The curvature of the energy in N for atoms coupled to cavities on a square pyramid

The bonds ⟨ij⟩ are 1–2, 1–4, 1–5, 2–3, 2–5, 3–4, 3–5, 4–5. N bosonic excitations hop by −Σ t(bᵢ†bⱼ + bⱼ†bᵢ). On sites 1, 2, 3 and 4 a two-level atom holds at most one, at energy δ, and elsewhere a cavity holds any number, at energy 0. With E(N) the lowest eigenvalue, is G = E(N + 1) + E(N − 1) − 2E(N) positive?
  (a) N = 3; t = 1; δ = −4
  (b) N = 3; t = 1; δ = −2

Bounds are rounded outwards (lower ones down, upper ones up). Percentages come from the rounded numbers as printed.

(a) Take N = 2. Use the symmetric wavefunction ψ of the N positions, labelled by the sites' occupations. A hop from a site with n bosons then carries a factor n. No off-diagonal element is positive, so by Perron–Frobenius some ground state is nonnegative and has every symmetry. Up to the site permutations (1 2 3 4) and (1 3), the amplitudes (with their weights) are ψ₁ on 11000 (8), ψ₂ on 10100 (4), ψ₃ on 10001 (8), ψ₄ on 00002 (1). The weight w counts the configurations that share an amplitude, times N!/Π nᵢ!. H is symmetric for the squared norm Σ wψ², and ⟨H⟩ = Σ wψ(Hψ)/Σ wψ². On the amplitudes, H acts as
  (Hψ)₁ = −8ψ₁ − 2ψ₂ − 2ψ₃
  (Hψ)₂ = −4ψ₁ − 8ψ₂ − 2ψ₃
  (Hψ)₃ = −2ψ₁ − ψ₂ − 6ψ₃ − ψ₄
  (Hψ)₄ = −8ψ₃
For any positive ψ, the lowest level is a weighted average of the entry-by-entry ratios Hψ/ψ, as the overlap of ψ with that nonnegative ground state shows. So the least ratio is a lower bound (Barta), while ⟨H⟩ is an upper bound. ψ = (30, 40, 19, 13) gives Hψ = (−358, −478, −227, −152), with ratios of about −11.93, −11.95, −11.95, −11.69. The least gives E(2) ≥ −11.95, and ⟨H⟩ = (−85920 − 76480 − 34504 − 1976)/(7200 + 6400 + 2888 + 169) ≤ −11.9397.

Take N = 3. The amplitudes (with their weights) are ψ₁ on 11100 (24), ψ₂ on 11001 (24), ψ₃ on 10101 (12), ψ₄ on 10002 (12), ψ₅ on 00003 (1). Now
  (Hψ)₁ = −14ψ₁ − 2ψ₂ − ψ₃
  (Hψ)₂ = −2ψ₁ − 8ψ₂ − 2ψ₃ − 2ψ₄
  (Hψ)₃ = −2ψ₁ − 4ψ₂ − 8ψ₃ − 2ψ₄
  (Hψ)₄ = −4ψ₂ − 2ψ₃ − 6ψ₄ − ψ₅
  (Hψ)₅ = −12ψ₄
ψ = (36, 19, 23, 14, 11) gives Hψ = (−565, −298, −360, −217, −168), with ratios of about −15.69, −15.68, −15.65, −15.5, −15.27. The least gives E(3) ≥ −565/36 ≥ −15.6945, and ⟨H⟩ = (−488160 − 135888 − 99360 − 36456 − 1848)/(31104 + 8664 + 6348 + 2352 + 121) ≤ −15.6766.

Take N = 4. The amplitudes (with their weights) are ψ₁ on 11110 (24), ψ₂ on 11101 (96), ψ₃ on 11002 (48), ψ₄ on 10102 (24), ψ₅ on 10003 (16), ψ₆ on 00004 (1). Now
  (Hψ)₁ = −16ψ₁ − 4ψ₂
  (Hψ)₂ = −ψ₁ − 14ψ₂ − 2ψ₃ − ψ₄
  (Hψ)₃ = −4ψ₂ − 8ψ₃ − 2ψ₄ − 2ψ₅
  (Hψ)₄ = −4ψ₂ − 4ψ₃ − 8ψ₄ − 2ψ₅
  (Hψ)₅ = −6ψ₃ − 3ψ₄ − 6ψ₅ − ψ₆
  (Hψ)₆ = −16ψ₅
ψ = (19, 10, 7, 8, 6, 6) gives Hψ = (−344, −181, −124, −144, −108, −96), with ratios of about −18.11, −18.1, −17.71, −18, −18, −16. The least gives E(4) ≥ −344/19 ≥ −18.1053, and ⟨H⟩ = (−156864 − 173760 − 41664 − 27648 − 10368 − 576)/(8664 + 9600 + 2352 + 1536 + 576 + 36) ≤ −18.0495.

Hence G ≥ −18.1053 − 11.95 − 2·(−15.6766) = 1.2979 and G ≤ −18.0495 − 11.9397 − 2·(−15.6945) = 1.3998, a range of 7.5% of the uncertified numerical value 1.362. So G > 0, and at any chemical potential μ strictly between −3.7266 and −2.4287, E − μN is lower at N = 3 than at 2 or 4.

(b) Take N = 2. Up to the site permutations (1 2 3 4) and (1 3), the amplitudes (with their weights) are ψ₁ on 11000 (8), ψ₂ on 10100 (4), ψ₃ on 10001 (8), ψ₄ on 00002 (1). Now
  (Hψ)₁ = −4ψ₁ − 2ψ₂ − 2ψ₃
  (Hψ)₂ = −4ψ₁ − 4ψ₂ − 2ψ₃
  (Hψ)₃ = −2ψ₁ − ψ₂ − 4ψ₃ − ψ₄
  (Hψ)₄ = −8ψ₃
ψ = (30, 39, 28, 27) gives Hψ = (−254, −332, −238, −224), with ratios of about −8.47, −8.51, −8.5, −8.30. The least gives E(2) ≥ −332/39 ≥ −8.5129, and ⟨H⟩ = (−60960 − 51792 − 53312 − 6048)/(7200 + 6084 + 6272 + 729) ≤ −8.4846.

Take N = 3. The amplitudes (with their weights) are ψ₁ on 11100 (24), ψ₂ on 11001 (24), ψ₃ on 10101 (12), ψ₄ on 10002 (12), ψ₅ on 00003 (1). Now
  (Hψ)₁ = −8ψ₁ − 2ψ₂ − ψ₃
  (Hψ)₂ = −2ψ₁ − 4ψ₂ − 2ψ₃ − 2ψ₄
  (Hψ)₃ = −2ψ₁ − 4ψ₂ − 4ψ₃ − 2ψ₄
  (Hψ)₄ = −4ψ₂ − 2ψ₃ − 4ψ₄ − ψ₅
  (Hψ)₅ = −12ψ₄
ψ = (10, 9, 11, 10, 11) gives Hψ = (−109, −98, −120, −109, −120), with ratios of about −10.9, −10.89, −10.91, −10.9, −10.91. The least gives E(3) ≥ −120/11 ≥ −10.9091, and ⟨H⟩ = (−26160 − 21168 − 15840 − 13080 − 1320)/(2400 + 1944 + 1452 + 1200 + 121) ≤ −10.8989.

Take N = 4. The amplitudes (with their weights) are ψ₁ on 11110 (24), ψ₂ on 11101 (96), ψ₃ on 11002 (48), ψ₄ on 10102 (24), ψ₅ on 10003 (16), ψ₆ on 00004 (1). Now
  (Hψ)₁ = −8ψ₁ − 4ψ₂
  (Hψ)₂ = −ψ₁ − 8ψ₂ − 2ψ₃ − ψ₄
  (Hψ)₃ = −4ψ₂ − 4ψ₃ − 2ψ₄ − 2ψ₅
  (Hψ)₄ = −4ψ₂ − 4ψ₃ − 4ψ₄ − 2ψ₅
  (Hψ)₅ = −6ψ₃ − 3ψ₄ − 4ψ₅ − ψ₆
  (Hψ)₆ = −16ψ₅
ψ = (13, 14, 16, 19, 21, 27) gives Hψ = (−160, −176, −200, −238, −264, −336), with ratios of about −12.31, −12.57, −12.5, −12.53, −12.57, −12.44. The least gives E(4) ≥ −88/7 ≥ −12.5715, and ⟨H⟩ = (−49920 − 236544 − 153600 − 108528 − 88704 − 9072)/(4056 + 18816 + 12288 + 8664 + 7056 + 729) ≤ −12.5243.

Hence G ≥ −12.5715 − 8.5129 − 2·(−10.8989) = 0.7134 and G ≤ −12.5243 − 8.4846 − 2·(−10.9091) = 0.8093, a range of 12% of the numerical value 0.788. So G > 0, and at any chemical potential μ strictly between −2.386 and −1.6726, E − μN is lower at N = 3 than at 2 or 4.